Charge transfer with four strictly correlated electrons on 8 sites of a triangular lattice

A finite lattice model has four electrons, at most two per site. Along two unit vectors at 60°, the sites are A (3,0), B (1,1), C (2,1), D (0,2), E (1,2), F (2,2), G (3,2), H (0,3):

      A
   B C
  D E F G
   H

The screened pair energy 200 exp(−r/2)/r is rounded to w = 121, 49, 37, 20, 15 at squared distances r² = 1, 3, 4, 7, 9. A pair on one site has w = 180. For 0 ≤ x ≤ 1 the mean occupations are ρ = A x, B 0.6, C 1 − x, D 0.4, E 1 − x, F 0.6, G x, H 0.4. A plan is a mixture of configurations (lists of occupied sites) with these means, and V(x) is the least mean repulsion of any plan.

The pair energies are
    A   B   C   D   E   F   G   H
A 180  49 121  20  37  49  37  15
B     180 121 121 121  49  20  49
C         180  49 121 121  49  37
D             180 121  37  15 121
E                 180 121  37 121
F                     180 121  49
G                         180  20
H                             180

Lower bounds. For a potential u on the sites, let c be the least of repulsion minus summed u over the 266 configurations. Averaging over a plan gives V(x) ≥ c + Σ u_i ρ_i(x), a line of slope u_A + u_G − u_C − u_E. Each u below is optimal at the stated x, and a configuration that attains c is in brackets.
1. At x = 0, u = (29, 239, 268, 168, 340, 197, 0, 125) has c = 545 − 948 = −403 (ABEE) and Σuρ = 986.8 − 579x, so V ≥ 583.8 − 579x.
2. At x = 1, u = (35, 111, 141, 65, 111, 135, 65, 0) has c = 325 − 346 = −21 (ABDF) and Σuρ = 425.6 − 152x, so V ≥ 404.6 − 152x.
3. Lines 1 and 2 cross at x ≈ 0.42, where u = (0, 105, 166, 35, 167, 165, 35, 1) has c = 426 − 437 = −11 (ABEF) and Σuρ = 509.4 − 298x, so V ≥ 498.4 − 298x.
4. Lines 1 and 3 cross at x ≈ 0.30, where u = (77, 180, 243, 139, 278, 159, 0, 112) has c = 545 − 813 = −268 (ABEE) and Σuρ = 824.8 − 444x, so V ≥ 556.8 − 444x.
5. Lines 2 and 3 cross at x ≈ 0.64, where u = (4, 75, 129, 41, 130, 130, 41, 0) has c = 301 − 250 = 51 (ABEG) and Σuρ = 398.4 − 214x, so V ≥ 449.4 − 214x.
6. Lines 1 and 4 cross at x = 0.2, where u = (64, 185, 249, 144, 297, 178, 0, 112) has c = 545 − 843 = −298 (ABEE) and Σuρ = 866.2 − 482x, so V ≥ 568.2 − 482x.
7. Lines 3 and 5 cross at x ≈ 0.58, where u = (4, 110, 164, 41, 165, 165, 41, 0) has c = 301 − 320 = −19 (ABEG) and Σuρ = 510.4 − 284x, so V ≥ 491.4 − 284x.
8. Lines 2 and 5 cross at x ≈ 0.72, where u = (16, 87, 129, 53, 118, 130, 53, 0) has c = 301 − 274 = 27 (ABEG) and Σuρ = 398.4 − 178x, so V ≥ 425.4 − 178x.
9. Lines 1 and 6 cross at x ≈ 0.16, where u = (29, 220, 249, 168, 321, 178, 0, 125) has c = 545 − 891 = −346 (ABEE) and Σuρ = 926 − 541x, so V ≥ 580 − 541x.
10. Lines 3 and 7 cross at x = 0.5, where u = (0, 102, 161, 32, 166, 165, 40, 0) has c = 426 − 433 = −7 (ABEF) and Σuρ = 500 − 287x, so V ≥ 493 − 287x.
11. Lines 3 and 10 cross at x ≈ 0.49, where u = (0, 106, 165, 36, 166, 165, 36, 0) has c = 426 − 437 = −11 (ABEF) and Σuρ = 508 − 295x, so V ≥ 497 − 295x.

Upper bounds. At both ends, and wherever the highest line changes, a plan attains it:
x = 0: 0.4 BCFH + 0.2 BEEF + 0.2 CCDE + 0.2 CDEE costs 0.4·426 + 0.2·713 + 0.2·641 + 0.2·713 = 583.8.
Lines 1 and 9, x = 3.8/38 = 0.1: 0.4 BCFH + 0.2 CDEF + 0.1 ABEE + 0.1 BEEG + 0.1 CCDE + 0.1 CDEE costs 0.4·426 + 0.2·570 + 0.1·545 + 0.1·516 + 0.1·641 + 0.1·713 = 525.9.
Lines 9 and 6, x = 11.8/59 = 0.2: 0.4 BCFH + 0.2 ABEE + 0.2 CDEF + 0.2 CDEG costs 0.4·426 + 0.2·545 + 0.2·570 + 0.2·392 = 471.8.
Lines 6 and 4, x = 11.4/38 = 0.3: 0.4 BCFH + 0.3 CDEG + 0.1 ABEE + 0.1 ABEF + 0.1 ADEF costs 0.4·426 + 0.3·392 + 0.1·545 + 0.1·426 + 0.1·385 = 423.6.
Lines 4 and 3, x = 58.4/146 = 0.4: 0.4 CDEG + 0.2 ABEF + 0.2 ABFH + 0.2 BCFH costs 0.4·392 + 0.2·426 + 0.2·260 + 0.2·426 = 379.2.
Lines 3 and 11, x = 1.4/3 = 7/15: 1/3 CDEG + 4/15 ABFH + 0.2 ABEF + 1/15 BCGH + 1/15 BFFH + 1/15 CCDG costs (1/3)·392 + (4/15)·260 + 0.2·426 + (1/15)·296 + (1/15)·425 + (1/15)·391 = 1078/3.
Lines 11 and 10, x = 4/8 = 0.5: 0.4 CDEG + 0.3 ABFH + 0.1 ABEF + 0.1 ABFF + 0.1 BCGH costs 0.4·392 + 0.3·260 + 0.1·426 + 0.1·425 + 0.1·296 = 349.5.
Lines 10 and 7, x = 1.6/3 = 8/15: 0.4 CDEG + 1/3 ABFH + 2/15 ABFF + 1/15 ABEG + 1/15 BCGH costs 0.4·392 + (1/3)·260 + (2/15)·425 + (1/15)·301 + (1/15)·296 = 5099/15.
Lines 7 and 5, x = 42/70 = 0.6: 0.4 ABFH + 0.2 ABEG + 0.2 CDEG + 0.2 CDFG costs 0.4·260 + 0.2·301 + 0.2·392 + 0.2·392 = 321.
Lines 5 and 8, x = 24/36 = 2/3: 1/3 ABFH + 4/15 CDFG + 0.2 ABEG + 2/15 ADEG + 1/15 BCGH costs (1/3)·260 + (4/15)·392 + 0.2·301 + (2/15)·267 + (1/15)·296 = 4601/15.
Lines 8 and 2, x = 20.8/26 = 0.8: 0.4 ADFG + 0.2 ABEG + 0.2 ABFH + 0.2 BCGH costs 0.4·279 + 0.2·301 + 0.2·260 + 0.2·296 = 283.
x = 1: 0.4 ABGH + 0.4 ADFG + 0.2 ABFG costs 0.4·190 + 0.4·279 + 0.2·325 = 252.6.
Mixing neighbouring plans attains it in between, so V is exact throughout. Its greatest sag below its end-to-end chord is 72.12, and relative to that the largest gap was 45% with 2 lines, 19% with 3, 6.9% with 4, 5.3% with 5, 3.2% with 6 to 8, 0.14% with 9 and 0.10% with 10.

At a kink two potentials are optimal, so their difference stops a combination of counts n from fluctuating:
x | slope | in every optimal plan
0.1 | −579 → −541 | n(ADGH) = 1
0.2 | −541 → −482 | 35n(A) − 13n(H) − 24n(DE) − 35n(B) = −48
0.3 | −482 → −444 | 32n(A) + 19n(GH) + 14n(BD) + 13n(C) = 46, and also n(AGH) = 1
0.4 | −444 → −298 | 146n(G) + 117n(F) + 36n(B) + 34n(AC) + 7n(D) = 187, and also n(BG) = 1
7/15 | −298 → −295 | 2n(BDG) + n(AF) = 4
0.5 | −295 → −287 | n(G) − n(BCD) = −1
8/15 | −287 → −284 | 9n(D) + 8n(B) + 4n(A) + 3n(C) + n(G) − n(E) = 12
0.6 | −284 → −214 | n(ADGH) = 2
2/3 | −214 → −178 | 2n(E) + n(CFH) = 2
0.8 | −178 → −152 | 12n(B) + 7n(A) − 7n(F) − 12n(H) − 19n(E) = 0, and also n(DEH) = 1
For any bias b between −444 and −298, V(x) − bx is least at x = 0.4.